Bazley's bounds for two electrons in a three-dimensional trap, with screened Coulomb repulsion

Two electrons in ℝ³ have H = ½(p₁² + p₂² + r₁² + r₂²) + V in oscillator units, with V = 50/(r + r³) at distance r. E is the second level with relative angular momentum 2 (a singlet) and an unexcited centre of mass.

Bounds are rounded outwards (lower ones down, upper ones up). Gaps come from the printed numbers.

Write the state as f(r) times the free r² exp(−r²/4). On f, H = 5 + K + V, and means ⟨…⟩ have the weight r⁶ exp(−r²/2). Here Krᵏ = k rᵏ − k(k + 5) rᵏ⁻², so Kr² = −14 + 2r² and Kr⁴ = −36r² + 4r⁴. ⟨Krᵏ⟩ = 0 and ⟨r⟩ = μ = (16/5)√(2/π) ≈ 2.553231 give ⟨r²⟩ = 7, ⟨r³⟩ = 8μ, ⟨r⁴⟩ = 63, ⟨r⁵⟩ = 80μ, ⟨r⁶⟩ = 693, ⟨r⁷⟩ = 960μ, ⟨r⁸⟩ = 9009, ⟨r⁹⟩ = 13440μ and ⟨r¹¹⟩ = 215040μ.

K has eigenfunctions f₀ = 1, f₁ = 1 − (1/7)r² and f₂ = 1 − (2/7)r² + (1/63)r⁴, at 0, 2 and 4, and ⟨f₁²⟩ = ⟨1 − (2/7)r² + (1/49)r⁴⟩ = 1 − 2 + 9/7 = 2/7 and ⟨f₂²⟩ = ⟨1 − (4/7)r² + (50/441)r⁴ − (4/441)r⁶ + (1/3969)r⁸⟩ = 1 − 4 + 50/7 − 44/7 + 143/63 = 8/63. If P projects on the first n, Schwarz's inequality gives Bazley's V ≥ P(PV⁻¹P)⁻¹P. K plus this smaller operator is an n × n matrix with all other levels untouched, so its levels are lower bounds. V⁻¹ = (r + r³)/50 needs
⟨f₀|r + r³|f₀⟩ = ⟨r + r³⟩ = μ + 8μ = 9μ
⟨f₀|r + r³|f₁⟩ = ⟨r + (6/7)r³ − (1/7)r⁵⟩ = μ + (48/7)μ − (80/7)μ = −(25/7)μ
⟨f₁|r + r³|f₁⟩ = ⟨r + (5/7)r³ − (13/49)r⁵ + (1/49)r⁷⟩ = μ + (40/7)μ − (1040/49)μ + (960/49)μ = (249/49)μ
⟨f₀|r + r³|f₂⟩ = ⟨r + (5/7)r³ − (17/63)r⁵ + (1/63)r⁷⟩ = μ + (40/7)μ − (1360/63)μ + (320/21)μ = (23/63)μ
⟨f₁|r + r³|f₂⟩ = ⟨r + (4/7)r³ − (164/441)r⁵ + (8/147)r⁷ − (1/441)r⁹⟩ = μ + (32/7)μ − (13120/441)μ + (2560/49)μ − (640/21)μ = −(1063/441)μ
⟨f₂|r + r³|f₂⟩ = ⟨r + (3/7)r³ − (202/441)r⁵ + (46/441)r⁷ − (5/567)r⁹ + (1/3969)r¹¹⟩ = (677/189)μ.
Normalized, V⁻¹ ≈ [[0.4596, −0.3412, 0.05232], [−0.3412, 0.9082, −0.6462], [0.05232, −0.6462, 1.440]], which is inverted before rounding.
For n = 2, inverting and adding K gives [[3.017, 1.134], [1.134, 3.527]], with second eigenvalue 3.272 + √(0.255² + 1.134²) ≈ 4.434. Merging all its eigenvalues, 2.110 and 4.434, with the untouched 4, 6, … leaves E − 5 ≥ 4.000.
For n = 3, inverting and adding K gives [[3.396, 1.745, 0.660], [1.745, 4.514, 1.064], [0.660, 1.064, 5.148]], with second eigenvalue 4.182 < 6, so E − 5 ≥ 4.181.

Rayleigh–Ritz in the same functions gives upper bounds. Here are the bounds on E − 5, with gaps relative to V's shift of this level, about 2.22.
n | lower | upper | gap
2 | 4.000 | 7.835 | 173%
3 | 4.181 | 4.276 | 4.3%
4 | 4.208 | 4.233 | 1.1%
8 | 4.22189 | 4.22241 | 0.023%
16 | 4.2222844 | 4.2222864 | 9.0×10⁻⁵%
32 | 4.22228615680 | 4.22228615722 | 1.9×10⁻⁸%
Even functions miss the cusp f′(0)/f(0) = 25/3. Altogether 9.22228615680 ≤ E ≤ 9.22228615722.